Energy bounds for the spin-1 Heisenberg chain with silver-mean bonds

An infinite chain has spins Sₙ of length 1 (ħ = 1). A bond of type A adds Sₙ·Sₙ₊₁ to H, and one of type B adds −2 Sₙ·Sₙ₊₁. The letters are those of the infinite word that A → AAB, B → A generates. Bound the ground-state energy per site, e.

Bounds are rounded outwards (lower ones down, upper ones up). Gaps come from the printed bounds.

The word begins AABAABAAABAABAAABAABAABA. The letter counts transform by [[2, 1], [1, 0]], with leading eigenvalue 1 + √2, so A and B have frequencies √2/2 and (2 − √2)/2. Counting longer words in the substituted ones gives theirs likewise. Share each term equally among the windows of three spins that hold it. H is the sum of the windows' operators, so e is at least the mean of their lowest levels.

bonds | frequency | operator | lowest level
AA | −1 + √2 | 0.5 S₁·S₂ + 0.5 S₂·S₃ | −1.5
AB | (2 − √2)/2 | 0.5 S₁·S₂ − S₂·S₃ | −1.79244
BA | (2 − √2)/2 | −S₁·S₂ + 0.5 S₂·S₃ | −1.79244

So e ≥ −1.6714.

On four spins equal shares give −1.6472. Shares may depend on the word, if they still add up along the chain. These optimized and rounded ones do better:

bonds | frequency | operator | lowest level
AAA | (−4 + 3√2)/2 | 0.3 S₁·S₂ + 0.4 S₂·S₃ + 0.3 S₃·S₄ | −1.5170
AAB | (2 − √2)/2 | 0.3 S₁·S₂ + 0.7 S₂·S₃ − S₃·S₄ | −2.4108
ABA | (2 − √2)/2 | 0 | 0
BAA | (2 − √2)/2 | −S₁·S₂ + 0.7 S₂·S₃ + 0.3 S₃·S₄ | −2.4108

So e ≥ −1.5963.

On five spins equal shares give −1.6101. These optimized and rounded ones do better:

bonds | frequency | operator | lowest level
AAAB | (−4 + 3√2)/2 | 0.25 S₁·S₂ + 0.5 S₂·S₃ + 0.75 S₃·S₄ − S₄·S₅ | −3.1233
AABA | (2 − √2)/2 | 0 | 0
ABAA | (2 − √2)/2 | 0 | 0
BAAA | (−4 + 3√2)/2 | −S₁·S₂ + 0.75 S₂·S₃ + 0.5 S₃·S₄ + 0.25 S₄·S₅ | −3.1233
BAAB | 3 − 2√2 | −S₁·S₂ + S₂·S₃ + S₃·S₄ − S₄·S₅ | −4.7457

So e ≥ −1.5721.

From above, cut the chain into blocks in symmetrized ground states, so that cut bonds average to zero. For example, open blocks have ground energies −2.000 for A, −2.000 for B, −4.646 for AAA, −4.827 for AAB and −5.292 for ABA. Optimized cuts give e ≤ −0.999 for blocks of up to 2 spins, −1.263 for 4, −1.345 for 6, −1.395 for 8 and −1.435 for 10. With up to six, the main blocks are ABAAB (30% of the spins), ABA (25%) and BAABA (18%). After 8 substitutions A and B become blocks of 1393 and 577 spins that tile the chain with the frequencies of A and B. On them, matrix-product states of bond dimension 16 have energies of at most −2139.11 and −884.98, so the mean energy over the mean length gives e ≤ −1.535.

In the optimized lower bounds below, each window may pass to the next any operator on their common spins, which can beat the shares printed above. A gap is the distance to −1.535, as a fraction of |e| ≈ 1.535.

spins | words | equal shares | gap | optimized | gap | time
3 | 3 | −1.6714 | 8.9% | −1.6714 | 8.9% | 0.1 s
4 | 4 | −1.6472 | 7.3% | −1.594 | 3.8% | 0.2 s
5 | 5 | −1.6101 | 4.9% | −1.561 | 1.7% | 0.5 s
6 | 6 | −1.600 | 4.2% | −1.555 | 1.3% | 2 s

Hence −1.555 ≤ e ≤ −1.535. The lower bound comes from the optimized windows of six spins in this table, by a separate certificate that is not printed.